Moment bounds for a square of two-orbital ions with eight electrons

The cluster has eight orbitals and eight electrons, with model parameters in eV:
- ions A, B, C and D: orbitals a and b at ε = 0, with a raised by 0.3; U = 2, J = 0.3
Each atom has Σ εᵢnᵢ + U Σ nᵢ↑nᵢ↓, plus Kanamori's (U − 5J/2)nᵢnⱼ − 2J Sᵢ·Sⱼ + J(c†ᵢ↑c†ᵢ↓cⱼ↓cⱼ↑ + h.c.) for each pair of its orbitals. The hopping −t Σσ (c†ᵢσ cⱼσ + h.c.) has t = 0.6 for A(a)–B(a), B(a)–C(a), C(a)–D(a) and A(a)–D(a).

E(S) is this finite model's lowest energy with total spin S, measured from 5.6 eV, the rounded minimum without hopping. Do high-degree operators on single atoms or bilinears between atoms give the better lower bound?

Bounds are rounded outwards (lower ones down, upper ones up, after a tiny safety margin that can shift even round values). Gaps and percentages come from the printed numbers.

Writing n(s) for n electrons with spin s, the interacting atoms have these lowest energies at and near their fillings:
- A, B, C and D: 1(1/2) at 0; 2(0) at 1.876; 2(1) at 1.4; 3(1/2) at 4.8

Without hopping, a lowest state has 2(1) on A, 2(1) on B, 2(1) on C and 2(1) on D, at 1.4 + 1.4 + 1.4 + 1.4. With it, numerical eigenvectors give E(0) ≤ −1.2004, E(1) ≤ −1.1712, E(2) ≤ −1.1062, E(3) ≤ −0.9736 and E(4) ≤ 0.0001. For certified lower bounds we minimize ⟨H⟩ over symmetric moments that make ⟨X†Y⟩ positive semidefinite for X and Y in one list for the whole cluster, in a state annihilated by Σnᵢ − 8 and by the total Sᶻ − S and S⁺. The list always has 1, c, c† and the bilinears within each atom.

One route adds the bilinears between atoms, which gives the D, Q and G conditions. The other makes each interacting atom's density matrix positive, and adds the spin-½ parts of its cubic operators c†cc and quintic ones c†c†ccc, with adjoints, in which just one orbital, a hopping one, appears an odd number of times. For example, with A's orbitals numbered in order, the commutator of c₁↑ with that atom's energy is 0.3c₁↑ + 2n₁↓c₁↑ + 1.1n₂↑c₁↑ + 1.4n₂↓c₁↑ − 0.3S⁻₂c₁↓ + 0.3c†₁↓c₂↓c₂↑. Spin dressing adds Sᶻc↑ + S⁻c↓, with an ion's spin and another atom's hopping electron.

constraints | moments for each S | seconds | E(0) ≥ | E(1) ≥ | E(2) ≥ | gap/|E(0)|
atomic density matrices | 30, 53, 53 | 0.2 | −2.401 | −2.401 | −2.401 | 100%
those + cubic | 58, 109, 109 | 0.2 | −1.364 | −1.353 | −1.287 | 14%
those + cubic + quintic | 118, 229, 229 | 0.4 | −1.353 | −1.339 | −1.283 | 13%
DQG | 50, 101, 101 | 0.5 | −1.2628 | −1.2336 | −1.1506 | 5.2%
DQG + atomic density matrices | 53, 106, 106 | 0.5 | −1.2628 | −1.2336 | −1.1505 | 5.2%
both routes | 133, 266, 266 | 0.8 | −1.2499 | −1.2258 | −1.1492 | 4.1%
both + spin dressing | 181, 370, 370 | 1.3 | −1.2088 | −1.1883 | −1.1305 | 0.70%

For the singlet, which hopping takes down to −1.20 eV, the atomic route leaves 2.4 times the gap that DQG does. The trial states put the triplet 29.2 meV above the singlet, and the table proves at least 12.1 meV. These are some uncertified optimal moments for S = 0, each rounded on its own, where a hop is Σσ (c†c + h.c.).

mean of | first row | with cubic | DQG | last row | trial state, symmetrized
electrons in A(a) | 1.000 | 1.000 | 1.000 | 1.000 | 1.000
electrons in A(b) | 1.000 | 1.000 | 1.000 | 1.000 | 1.000
spin squared on A | 2.000 | 1.772 | 1.782 | 1.779 | 1.788
hop A(a)–B(a) | 1.000 | 0.865 | 0.811 | 0.811 | 0.804
spin product of A and B | −0.667 | −0.591 | −1.290 | −1.302 | −1.309

Scaling every hopping changes the comparison as follows.

S | factor | E(S) ≤ | with cubic | gap | DQG | gap
0 | 0.25 | −0.0956 | −0.1182 | 24% | −0.1111 | 16%
0 | 0.5 | −0.3601 | −0.4318 | 20% | −0.4008 | 11%
0 | 2 | −3.3336 | −3.592 | 7.8% | −3.3932 | 1.8%
0 | 4 | −7.9755 | −8.302 | 4.1% | −8.0167 | 0.52%
1 | 0.25 | −0.0874 | −0.1120 | 28% | −0.1008 | 15%
1 | 0.5 | −0.3388 | −0.4208 | 24% | −0.3787 | 12%
1 | 2 | −3.3102 | −3.585 | 8.3% | −3.3651 | 1.7%
1 | 4 | −7.9607 | −8.298 | 4.2% | −7.9953 | 0.43%
2 | 0.25 | −0.0702 | −0.0845 | 20% | −0.0777 | 11%
2 | 0.5 | −0.2920 | −0.3577 | 23% | −0.3189 | 9.2%
2 | 2 | −3.2590 | −3.543 | 8.7% | −3.2893 | 0.93%
2 | 4 | −7.9289 | −8.275 | 4.4% | −7.9448 | 0.20%